Heat-bath dynamics of sequences of 3 letters with forbidden neighbours

Each site of an infinite chain holds one of a, b, c. There may be no string bc, ca or cc. A configuration's weight has a factor 3 for each a. At rate 1 each site is redrawn given all the others. Bound the generator's gap Δ in equilibrium.

All bounds are rounded outwards (lower ones down, upper ones up). The percentage width comes from the printed bounds.

Minus the generator is H = Σhᵢ, with projectors hᵢ = 1 − (conditional average over site i). In each context, with a dot for that site, the odds of a:b:c are
3:1:0 in a·a b·a b·b
3:1:1 in a·b
Elsewhere its value is forced.
The moves connect all fillings of 3 or more sites, so only constants are invariant.

On 2 free sites (in parentheses) between fixed ones, the nonzero blocks of H are
a(aa,ab,ba,bb,cb)a: [[10,−5,−5,0,0], [−15,23,0,−4,−4], [−15,0,20,−5,0], [0,−12,−15,31,−4], [0,−12,0,−4,16]]/20, characteristic polynomial x(x − 1)(x − 2)(20x² − 40x + 17), eigenvalues 0, (10 − √15)/10, 1, (10 + √15)/10, 2
a(aa,ab,ac,ba,bb,cb)b: [[13,−4,−4,−5,0,0], [−12,24,−4,0,−4,−4], [−12,−4,16,0,0,0], [−15,0,0,20,−5,0], [0,−12,0,−15,31,−4], [0,−12,0,0,−4,16]]/20, characteristic polynomial x(x − 2)(400x⁴ − 1600x³ + 2317x² − 1434x + 320), eigenvalues 0, 0.599, 0.784, 1.22, 1.40, …
a(aa,ba)c (and 3 more with this spectrum): [[1,−1], [−3,3]]/4, eigenvalues 0, 1
b(aa,ab,ba,bb)a: [[2,−1,−1,0], [−3,4,0,−1], [−3,0,4,−1], [0,−3,−3,6]]/4, eigenvalues 0, 1 (×2), 2
b(aa,ab,ac,ba,bb)b: [[13,−4,−4,−5,0], [−12,21,−4,0,−5], [−12,−4,16,0,0], [−15,0,0,20,−5], [0,−15,0,−15,30]]/20, characteristic polynomial x(x − 1)(x − 2)(20x² − 40x + 19), eigenvalues 0, (10 − √5)/10, 1, (10 + √5)/10, 2

A short certificate, checked exactly, is M = {h₁,h₂} + ΣᵢΣ_P aᵢ(P) Pᵢ ≥ 0, where h = ΣP, with one projector P for each context:
context | a₁, a₂ | 1 − Σa
a·a | 0.25, 0.44 | 0.31
a·b | 0.41, 0.28 | 0.31
b·a | 0.5, 0.19 | 0.31
b·b | −0.47, 1.16 | 0.31
The anticommutators have total weight 1 at distance 1, as in H², and farther terms commute and have products ≥ 0. So the translates of M add up to at most H² − 0.31H, and Δ ≥ 0.31.

The transfer matrix on a, b, c is [[3,1,1], [3,1,0], [0,1,0]]. From x³ − 4x² − 3 = 0 its top eigenvalue is 4.172, with left vector (1, 0.3908, 0.2397) and right (1, 0.9457, 0.2267). Unrounded, these give P(aa) = 0.505, P(ab) = 0.159, P(ac) = 0.0382, P(ba) = 0.197, P(bb) = 0.0622, P(cb) = 0.0382, which add up to 1 before rounding.

Upper bounds. A test function Σₓe^(ikx)uₓ gives Δ ≤ f/S, its Dirichlet form over its variance, per site. Below, [w] is 1 where the string w occurs and 0 elsewhere. For u = [b] − [c] at k = 2π/3, f sums probability × rate × |change|² over one direction of each move that contributes: (c→a) 0.03815 × 3/5 × 1; (c→b) 0.03815 × 1/5 × 4; a(b→a)a 0.1210 × 3/4 × 1; a(b→a)b 0.03815 × 3/5 × 1; b(b→a) 0.06220 × 3/4 × 1. S is the Fourier sum of the covariances at all distances, and both come from unrounded values. The best few distinct bounds from each length of string, with k the best multiple of π/2 or π/3 for each u:
u | mean | covariance at distance 0, 1, … | k | S | f | Δ ≤
[a] | 0.702 | 0.209, 0.0117, −0.00912 | π/3 | 0.2297 | 0.1832 | 0.798
[c] | 0.0382 | 0.0367, −0.00146, −0.00146 | 2π/3 | 0.0398 | 0.0305 | 0.767
[a] − [c] | 0.664 | 0.299, 0.0257, −0.0134 | π/3 | 0.3389 | 0.2595 | 0.766
[b] − [c] | 0.221 | 0.249, −0.0250, −0.00924 | 2π/3 | 0.2854 | 0.2137 | 0.749
[aa] | 0.505 | 0.250, 0.108, 0.00607 | 0 | 0.4691 | 0.4443 | 0.948
[ac] | 0.0382 | 0.0367, −0.00146, −0.00146 | 2π/3 | 0.0398 | 0.0305 | 0.767
[acb] | 0.0382 | 0.0367, −0.00146, −0.00146 | 2π/3 | 0.0398 | 0.0305 | 0.767
[cba] | 0.0290 | 0.0282, −0.000841, −0.000841 | 2π/3 | 0.0306 | 0.0301 | 0.984
Optimizing u on 2, 3, 4, 5, 6 sites (3, 7, 16, 35, 77 parameters, 0.1 s) gives Δ ≤ 0.545, 0.53418, 0.533633, 0.533603, 0.533601 at k = 13π/24.

Lower bounds. Let εₘ be the least nonzero level of m consecutive terms with the worst fixed boundary. Terms more than 1 apart commute, so their products are ≥ 0, and ‖h‖ ≤ 1. Squaring the block and adding its translates, as Knabe did, then gives Δ ≥ (mεₘ − 1)/(m − 1). Gosset and Mozgunov's weights j(m + 1 − j) on the terms give (ε₇ − 1/12) at m = 7. More flexibly, a semidefinite program makes Σᵢⱼhᵢhⱼ/(m − |i − j|) − γΣhᵢ/m + Y⊗1 − 1⊗Y ≥ 0 on the block, where Y acts on the excited states of m − 1 terms, within each class of strings that they connect. Over all translates Y cancels and only distant products are missing, so H² ≥ γH and Δ ≥ γ.
m | largest matrix | εₘ ≥ | that boundary | Knabe | Gosset–Mozgunov | unknowns in Y | γ | seconds
2 | 6 | 0.5988 | a…b | 0.1976 | 0.1976 | 6 | 0.382 | 0.03
3 | 13 | 0.5527 | a…b | 0.329 | 0.350 | 45 | 0.5239 | 0.05
4 | 29 | 0.5533 | a…b | 0.4044 | 0.420 | 257 | 0.5316 | 0.09
5 | 64 | 0.5462 | a…b | 0.432 | 0.441 | 1336 | 0.53333 | 1
6 | 141 | 0.5427 | a…b | 0.451 | 0.451 | 6686 | 0.533553 | 45
7 | 311 | 0.5425 | a…b | 0.466 | 0.459 | – | not run | 0.2

What mattered at m = 5. Each version of that inequality is limited by a worst block state (uncertified), whose products at distance 0, 1, … add up to about the best γ, in units of its energy. With Y = 0 it has 16, 22, 29, 26, 7% of its energy on successive terms, whereas Y forces equal shares.
version | % of its energy in the leading contexts | products by distance | γ
Y = 0 | a·b: 61, a·a: 27, b·a: 9, b·b: 3 | 1.000, −0.578, 0.015, 0.001, ≈0 | 0.438
no products beyond distance 1 | a·b: 59, a·a: 29, b·a: 9, b·b: 3 | 1.000, −0.548 | 0.452
full | a·b: 62, a·a: 26, b·a: 9, b·b: 3 | 1.000, −0.492, 0.024, 0.001, 0.0001 | 0.53333

So 0.533553 ≤ Δ ≤ 0.533601, a width of 0.0090% of the upper bound.